Barta bounds for the 4dσ level of NBe¹⁰⁺ at R = 2

An electron in ℝ³ has H = −½Δ − 7/r_A − 4/r_B in atomic units, with A and B fixed 2 apart. With ξ = (r_A+r_B)/2 and η = (r_B−r_A)/2, 4dσ is f(ξ)g(η), where f has one node and g has 2 nodes. We enclose its energy E without any integral.

Bounds are rounded outwards (lower ones down, upper ones up). Gaps come from the printed bounds.

For E = −(1/2)p², 2r_Ar_B(H−E) acts on fg as the sum of
X = −(ξ²−1)∂² − 2ξ∂ + p²(ξ²−1) − 22ξ and Y = −(1−η²)∂² + 2η∂ + p²(1−η²) − 6η.
X's second eigenvalue α and Y's third β grow with p and cancel at 4dσ, so α + β ≥ 0 at some p proves E ≥ −(1/2)p². Barta's inequality, applied between the nodes, keeps them within the ranges of Xf/f and Yg/g for trial functions with the right numbers of nodes. These ratios have poles unless Xf and Yg vanish at the nodes.

From below, take p = 2.955, t = (ξ−1)/(ξ+1) in [0,1), and f = (ξ+1)^(2.73) e^(−2.955ξ)h(t). Then Xf/f has the term (5.91×3.73 − 22)ξ ≥ 0.0443, and the rest is −18.8643 − 7.4529t − [t(1−t)²h″ + (1 − 8.36t − 4.46t²)h′]/h. Put h = (t−0.117)exp(∫v dt) with v ≈ 0.2147, which makes Xf vanish at 0.117. That makes the rest
−10.5320 − 0.4354t + 0.6204t² − 0.0461t³,
whose turning and end values are −10.5320 at t = 0, −10.6105 at 0.37 and −10.3932 at 1. Adding the ξ term's 0.0443, α ≥ −10.567.
Put g = (η+0.29)(η−0.83)exp(∫v dη) with v = ℓ + (η+0.29)(η−0.83)(−0.23), where ℓ ≈ 0.8866 + 1.0704η has the least degree that makes Yg vanish at −0.29 and 0.83. Then Yg/g = 8.7320 − 6η − 8.7320η² − (1−η²)(2.0820 + 1.7907η + 0.9938η² − 0.5495η³ + 0.0529η⁴) + 2η(0.9420 + 1.1946η − 0.23η²) − (−4.0824 − 5.6226η − 4.5301η² + 0.92η³), the last bracket coming from differentiating the factor (η+0.29)(η−0.83). That is
10.7324 − 0.2840η − 0.7245η² + 0.9602η³ + 0.9409η⁴ − 0.5495η⁵ + 0.0529η⁶,
whose turning and end values are 10.8750 at η = −1, 10.5692 at −0.73, 10.7560 at −0.16, 10.5717 at 0.49 and 11.1283 at 1. So β ≥ 10.569, α + β ≥ 0.002, and E ≥ −(1/2)(2.955)² ≥ −4.367. Here and below, coefficients are shown rounded, but each step and value uses the exact ones.

From above, take p = 2.92, and f = (ξ+1)^(2.767) e^(−2.92ξ)h(t). Then Xf/f has the term (5.84×3.767 − 22)ξ ≤ −0.00072, and the rest is −18.9263 − 7.6563t − [t(1−t)²h″ + (1 − 8.146t − 4.534t²)h′]/h. Put h = (t−0.1197)exp(∫v dt) with v ≈ 0.2158, which makes Xf vanish at 0.1197. That makes the rest
−10.7879 − 0.5991t + 0.6401t² − 0.0466t³,
whose turning and end values are −10.7879 at t = 0, −10.9333 at 0.49 and −10.7935 at 1. Adding the ξ term's −0.00072, α ≤ −10.788.
Put g = (η+0.268)(η−0.827)exp(∫v dη) with v = ℓ + (η+0.268)(η−0.827)(−0.273), where ℓ ≈ 0.8885 + 0.9852η has the least degree that makes Yg vanish at −0.268 and 0.827. Then Yg/g = 8.5264 − 6η − 8.5264η² − (1−η²)(2.0384 + 1.6136η + 0.7764η² − 0.6212η³ + 0.0745η⁴) + 2η(0.9490 + 1.1378η − 0.273η²) − (−4.2366 − 5.7475η − 4.2459η² + 1.092η³)
= 10.7245 + 0.0320η − 0.7429η² + 0.5968η³ + 0.7018η⁴ − 0.6212η⁵ + 0.0745η⁶,
whose turning and end values are 10.7504 at η = −1, 10.4125 at −0.73, 10.7249 at 0.02, 10.6511 at 0.58 and 10.7656 at 1. So β ≤ 10.766, α + β ≤ −0.022, and E ≤ −(1/2)(2.92)² ≤ −4.263.

At p = 2.955, α's floor −10.567 becomes −16.81 with the node 0.117 at 0.107 and −11.64 with the node 0.117 at 0.127. At p = 2.955, β's floor 10.569 becomes 10.29 with the node −0.29 at −0.34, 10.42 with the node −0.29 at −0.24, 6.80 with the node 0.83 at 0.78, 7.15 with the node 0.83 at 0.88 and 10.27 without the coefficient −0.23. Without (ξ+1)^(2.73), Xf/f would fall like −16.09ξ and give no bound.

Tuning p, the nodes and the polynomials in the two exponents, of the listed degrees in t and η, gives these bounds on E. It starts from a fit to the finite-difference results below. The slack is how far the floors lie under α and β at the true p.
degrees | lower | upper | gap/(−E) | slack under α, β | time
1, 2 | −4.42 | −4.17 | 5.8% | 0.01, 0.4 | 0.2 s
1, 3 | −4.347 | −4.274 | 1.7% | 0.01, 0.09 | 0.2 s
2, 4 | −4.329 | −4.308 | 0.49% | 0.002, 0.02 | 0.2 s
2, 5 | −4.3234 | −4.3215 | 0.044% | 0.002, 0.003 | 0.2 s
3, 6 | −4.3229 | −4.3216 | 0.030% | 1×10⁻⁵, 0.002 | 0.2 s
4, 8 | −4.322347 | −4.322272 | 0.0017% | 1×10⁻⁶, 0.0001 | 0.3 s
5, 10 | −4.3223143 | −4.3223113 | 6.9×10⁻⁵% | <10⁻⁶, 7×10⁻⁶ | 0.3 s

Finite differences, uncertified, give E ≈ −4.32231 and α = −β ≈ −10.66, with f vanishing at t ≈ 0.118 and g vanishing at η ≈ −0.292 and 0.826.